Exactly solvable pieces for the spin-1 Heisenberg model on an eight-coordinated tetragonal net, J = (1, 1/4, 1/3)

Spins 1 sit on an infinite eight-coordinated tetragonal net. Its 3D cell has four sites (A1 to A4), and A1(1,0,0) is A1 shifted by (1,0,0) cells. Each cell's 16 bonds form three symmetry classes:
class 1, J₁ = 1: A1–A1(1,0,0), A2–A2(0,1,0), A3–A3(1,0,0), A4–A4(0,1,0) (making chains)
class 2, J₂ = 1/4: A1–A2, A1–A2(−1,1,0), A1–A2(−1,0,−1), A1–A2(0,1,−1), A3–A4, A3–A4(−1,1,0), A3–A4(−1,0,1), A3–A4(0,1,1) (making separate nets)
class 3, J₃ = 1/3: A1–A4(−1,0,0), A1–A4(0,1,0), A2–A3, A2–A3(1,−1,0) (making chains)
H = Σ J Sᵢ·Sⱼ counts each bond once, with ħ = 1. Bound the ground-state energy per site, e.

Decimal bounds are rounded outwards (lower ones down, upper ones up). Gaps and percentages come from the printed numbers.

Let cₖ be the mean of ⟨S·S⟩ over class k. The classes have 1, 2 and 1 bonds per site, so e = c₁ + (1/2)c₂ + (1/3)c₃. An operator inequality on a small piece, averaged over its symmetry copies, constrains c₁, c₂ and c₃ in any state. Minimizing e under such constraints gives a lower bound. A piece's sites are numbered as listed, and a sum of spins shares its letter with its quantum number.

Single bonds allow −2 ≤ c₁, c₂, c₃ ≤ 1, so e ≥ −11/3, with the optimum c = (−2, −2, −2).

Stars.
(a) On the three-arm star {A1, A1(1,0,0), A1(−1,0,0), A4(−1,0,0)}, K = S₂+S₃+S₄ and T = S₁+K give S₁·K = (1/2)T(T+1) − (1/2)K(K+1) − 1, with minimum −4 at (K, T) = (3, 2) (next −3 at (2, 1), then −2 at (1, 0)). Its bonds 1–2, 1–3 (class 1) and 1–4 (class 3) give 2c₁ + c₃ ≥ −4, which the last optimum's −6 violates.
(b) On the four-arm star {A1, A2, A1(1,0,0), A1(−1,0,0), A2(−1,1,0)}, K = S₂+S₃+S₄+S₅ and T = S₁+K give S₁·K = (1/2)T(T+1) − (1/2)K(K+1) − 1, with minimum −5 at (K, T) = (4, 3) (next −4 at (3, 2), then −3 at (2, 1)). Its bonds 1–3, 1–4 (class 1) and 1–2, 1–5 (class 2) give 2c₁ + 2c₂ ≥ −5, which the last optimum's −8 violates.
(c) The four-arm star {A1, A1(1,0,0), A1(−1,0,0), A4(−1,0,0), A4(0,1,0)} has the levels of (b). Its bonds 1–2, 1–3 (class 1) and 1–4, 1–5 (class 3) give 2c₁ + 2c₃ ≥ −5, which the last optimum's −8 violates.
By (a), (b) and (c), e = (1/6)(2c₁ + c₃) + (1/4)(2c₁ + 2c₂) + (1/12)(2c₁ + 2c₃) ≥ −2/3 − 5/4 − 5/12 = −7/3, now at c = (−3/2, −1, −1).

Complete multipartite pieces.
(d) On the square {A1, A4, A1(1,0,0), A4(0,1,0)} (opposite corners first), K = S₁+S₂, L = S₃+S₄ and T = K+L give K·L = (1/2)T(T+1) − (1/2)L(L+1) − (1/2)K(K+1), with minimum −6 at (K, L, T) = (2, 2, 0) (next −5 at (2, 2, 1)). Its bonds 1–3, 2–4 (class 1) and 1–4, 2–3 (class 3) give 2c₁ + 2c₃ ≥ −6, which the last optimum's −5 satisfies.
They gain nothing, as c = (−3/2, −1, −1) still satisfies all 3 inequalities kept for these pieces. The others are 2c₂ + 2c₃ ≥ −6, from equal weights on the square {A1, A3, A2, A2(−1,1,0)} (opposite corners first); and 2c₁ + 2c₂ ≥ −6, from equal weights on the square {A1, A2(−1,0,0), A1(−1,0,0), A2(−1,1,0)} (opposite corners first).

Trial states give upper bounds.
Point the spins in a plane, with A1 at 0°, A2 at 150°, A3 at 270°, A4 at 60°, and turn them by 180°, 180° and 180° per cell along the three axes. Then c₁ = cos 180°, c₂ = cos 150° and c₃ = cos 120°, so e ≤ −1.5996.
Put A2 and A4 down and A1 and A3 up, reversing with each step along the first, second or third axis. Then 4 of 4, 8 of 8 and 2 of 4 bonds are antiparallel, so c = (−1, −1, 0) and e ≤ −3/2 = −1.5.
On each antiparallel bond of class 1, with i up and j down, now apply exp(−2iθ SˣᵢSʸⱼ), and write s = sin θ, u = cos θ. These gates commute, and a partner of spin S shortens a site's mean spin by u^(2S). Summing 2S over a site's partners gives m = 4. With g = uᵐ⁻¹, a gated bond's ⟨S·S⟩ is multiplied by gᵢgⱼ + s(gᵢ + gⱼ), and any other's by u^(2S) for each partner that its ends don't share:
  c₁ = −u⁶ − 2su³
  c₂ = −u⁸
  c₃ = 0
At s = 0.18, c ≈ (−1.24856, −0.87656, 0) and e ≤ −1.6868.

Each row keeps the pieces above it, except in the last column. Gaps run from the exact fractions above to the −1.6868 of the gated state, relative to its magnitude.
pieces added | inequalities kept for these pieces (the strongest for each left side) | e ≥ | gap | e ≥ from these and single bonds
single bonds | 6 | −3.6667 | 117% | −3.6667
stars | 18 | −2.3334 | 38% | −2.3334
complete multipartite pieces | 3 | −2.3334 | 38% | −2.8334
The last column also rests on:
  for complete multipartite pieces, e = (1/6)c₁ + (1/6)(2c₁ + 2c₃) + (1/4)(2c₁ + 2c₂) ≥ −1/3 − 1 − 3/2 = −17/6
Of the inequalities kept in all rows together, 15 aren't printed above, as no bound in the table needs them.

So −2.3334 ≤ e ≤ −1.6868. The gated state leaves slack 1.5029 in (a), 0.7498 in (b) and 2.5029 in (c). Multiplied by 1/6, 1/4 and 1/12, that is 39%, 29% and 32% of the gap of 0.6466. With e ≤ −1.6868, single bonds and the lettered inequalities force c₁ ≤ −0.020; c₂ ≤ 0.627.

Varying J₃ alone also uses:
  2c₁ + c₂ ≥ −4, from equal weights on the three-arm star {A1, A2, A1(1,0,0), A1(−1,0,0)}
  c₁ + 2c₃ ≥ −4, from equal weights on the three-arm star {A1, A1(1,0,0), A4(−1,0,0), A4(0,1,0)}
  2c₂ + 2c₃ ≥ −5, from equal weights on the four-arm star {A1, A2, A4(−1,0,0), A4(0,1,0), A2(−1,1,0)}
  2c₁ + 4c₂ + 2c₃ ≥ −9, from equal weights on the eight-arm star {A1, A2, A1(1,0,0), A1(−1,0,0), A4(−1,0,0), A4(0,1,0), A2(−1,1,0), A2(−1,0,−1), A2(0,1,−1)}
The bound is then a broken line:
J₃ | optimal c | e ≥
0 to 1 | (−3/2, −1, −1) | −2 − J₃
1 to 2 | (−1, −1, −3/2) | −3/2 − (3/2)J₃